A one-dimensional cluster ABCD with contact forces

The real line holds one particle A of mass 5, one particle B of mass 1, one particle C of mass 2 and a fixed centre D. H = Σpᵢ²/2mᵢ + Σgᵢⱼδ(xᵢ − xⱼ) over six pairs (ħ = 1), where g(AB) = 0, g(AC) = 1, g(AD) = −1, g(BC) = 1, g(BD) = −1 and g(CD) = −4. Is ABCD stable, and where is the bottom E of its spectrum?

Decimal bounds are rounded outwards (lower ones down, upper ones up). Percentages come from the printed bounds.

A pair of reduced mass μ has the cusp exp(−κ|x|), with κ = −μg: κ(AB) = 0 × 5/6 = 0, κ(AC) = −1 × 10/7 = −10/7, κ(AD) = 1 × 5 = 5, κ(BC) = −1 × 2/3 = −2/3, κ(BD) = 1 × 1 = 1 and κ(CD) = 4 × 2 = 8. So AD is bound at −½ × 5 × 1 = −5/2, BD is bound at −½ × 1 × 1 = −1/2 and CD is bound at −½ × 8 × 4 = −16.

Share each particle's kinetic energy equally among its attractive pairs (one for A, one for B, one for C), which then have reduced masses μ(AD) = 5, μ(BD) = 1 and μ(CD) = 2. Dropping the AC and BC repulsion leaves E ≥ −Σμg²/2 = −19.

Barta: E is at least the least Hψ/ψ of any positive ψ. The product ψ of the six cusps cancels every δ, and decays in each gap at the rate a = Σκ of the pairs spanning it. With vᵢ = −∂ᵢ ln ψ/mᵢ, the twelve orderings up to reflection have
ordering | a | v | Hψ/ψ = −Σ½mv² | probability, rounded to sum to 1
ABCD | 25/7, 82/21, 14 | −5/7, −1/3, −106/21, 0 | −563/21 | 0.0111
ABDC | 25/7, 82/21, 124/21 | −5/7, −1/3, 0, 62/21 | −211/21 | 0.0263
ACBD | 25/7, 37/3, 14 | −5/7, −92/21, −5/3, 0 | −153/7 | 0.0035
ACDB | 25/7, 37/3, 1/3 | −5/7, −92/21, 0, 1/3 | −431/21 | 0.1476
ADBC | 25/7, 53/7, 124/21 | −5/7, 0, 5/3, 62/21 | −239/21 | 0.0136
ADCB | 25/7, 53/7, 1/3 | −5/7, 0, 76/21, 1/3 | −101/7 | 0.2405
BACD | 1/3, 82/21, 14 | −1/3, −5/7, −106/21, 0 | −563/21 | 0.1190
BADC | 1/3, 82/21, 124/21 | −1/3, −5/7, 0, 62/21 | −211/21 | 0.2821
BCAD | 1/3, 53/7, 14 | −1/3, −76/21, −9/7, 0 | −121/7 | 0.0614
BDAC | 1/3, 37/3, 124/21 | −1/3, 0, 9/7, 62/21 | −271/21 | 0.0893
CABD | 124/21, 37/3, 14 | −62/21, −9/7, −5/3, 0 | −299/21 | 0.0021
CBAD | 124/21, 53/7, 14 | −62/21, −5/3, −9/7, 0 | −299/21 | 0.0035
The least value, in ABCD and BACD, proves E ≥ −563/21 ≥ −26.8096. The probabilities go as 1/Πa, and averaging with their unrounded values gives E ≤ −15.6107.

The v need not be a gradient. Squaring ∂ᵢ + mᵢvᵢ proves E ≥ −max Σ½mv² whenever the separation speeds of two neighbours, before and after their exchange, add up to at least −2g: 0 for AB, −2 for AC, 2 for AD, −2 for BC, 2 for BD and 8 for CD. The centre D keeps v = 0. The optimum rounds to this, with v reversed and negated in mirror images.
ordering | v | Σ½mv²
ABCD | −0.29, −0.11, −4.02, 0 | 16.3767
ABDC | −0.48, −0.13, 0, 3.98 | 16.42485
ACBD | −0.22, −3.8, −1.89, 0 | 16.34705
ACDB | −0.27, −4.03, 0, 0.11 | 16.4292
ADBC | −0.53, 0, 1.87, 3.73 | 16.3636
ADCB | −0.49, 0, 3.97, 0.11 | 16.3672
BACD | −0.09, −0.27, −4.03, 0 | 16.4272
BADC | −0.14, −0.49, 0, 3.97 | 16.37095
BCAD | −0.09, −3.27, −1.51, 0 | 16.3972
BDAC | −0.14, 0, 1.51, 3.27 | 16.40295
CABD | −3.04, −1.46, −1.86, 0 | 16.3004
CBAD | −3.05, −1.87, −1.47, 0 | 16.4532
In ADCB, for instance, AD has 0.49 + 1.51 = 2 with DACB, DC has 3.97 + 4.03 = 8 with ACDB and CB has −3.86 + 1.86 = −2 with ADBC. Hence E ≥ −16.4532.

For an upper bound, let the rate in a gap depend freely on the two groups that it separates: a = 2 for A–BCD, 0.01 for B–ACD, 7.5 for C–ABD, 10.7 for D–ABC, 2.1 for AB–CD, 10.6 for AC–BD and 7.5 for AD–BC.
ordering | probability, rounded to sum to 1 | v | Σ½mv² | contacts Σga
ABCD | 0.0009 | −0.4, −0.1, −4.3, 0 | 18.90 | 2.1 − 42.8 = −40.7
ABDC | 0.0013 | −0.4, −0.1, 0, 3.75 | 14.47 | −2.1 − 30 = −32.1
ACBD | 0.0002 | −0.4, −4.3, −0.1, 0 | 18.90 | 2 + 10.6 − 10.7 = 1.9
ACDB | 0.1905 | −0.4, −4.3, 0, 0.01 | 18.89 | 2 − 42.4 − 0.01 = −40.41
ADBC | 0.0004 | −0.4, 0, 0, 3.75 | 14.46 | −2 − 7.5 + 7.5 = −2
ADCB | 0.2693 | −0.4, 0, 3.745, 0.01 | 14.43 | −2 − 30 + 0.01 = −31.99
BACD | 0.1798 | −0.01, −0.418, −4.3, 0 | 18.93 | 2.1 − 42.8 = −40.7
BADC | 0.2564 | −0.01, −0.418, 0, 3.75 | 14.50 | −2.1 − 30 = −32.1
BCAD | 0.0503 | −0.01, −3.745, −0.64, 0 | 15.05 | 0.01 + 7.5 − 10.7 = −3.19
BDAC | 0.0508 | −0.01, 0, 0.62, 3.75 | 15.02 | −0.01 − 10.6 + 7.5 = −3.11
CABD | under 0.0001 | −3.75, −0.62, −0.1, 0 | 15.03 | 7.5 − 10.7 = −3.2
CBAD | 0.0001 | −3.75, 0, −0.64, 0 | 15.09 | 7.5 − 10.7 = −3.2
The unrounded entries give E ≤ −16.0882, and sums of 3, 8 and 24 such functions give −16.1505, −16.2019 and −16.2162 (1.2 s).

Against E ≤ −16.2162, relative gaps are 17% for shared kinetic energy, 65% for Barta and 1.1% for the unrounded v, whose bound is −16.3965 (0.099 s). Dropping the AC repulsion lowers that to −18.507. Dropping the BC repulsion lowers that to −16.885.

The same bound on the fragments gives thresholds of at least −16.3899 for B + ACD, at least −16.0065 for A + BCD, −16 for AB + CD, −3 for C + ABD, −5/2 for AD + BC, −1/2 for AC + BD and 0 for D + ABC. The upper bound is not below the value for B + ACD, so stability is left open.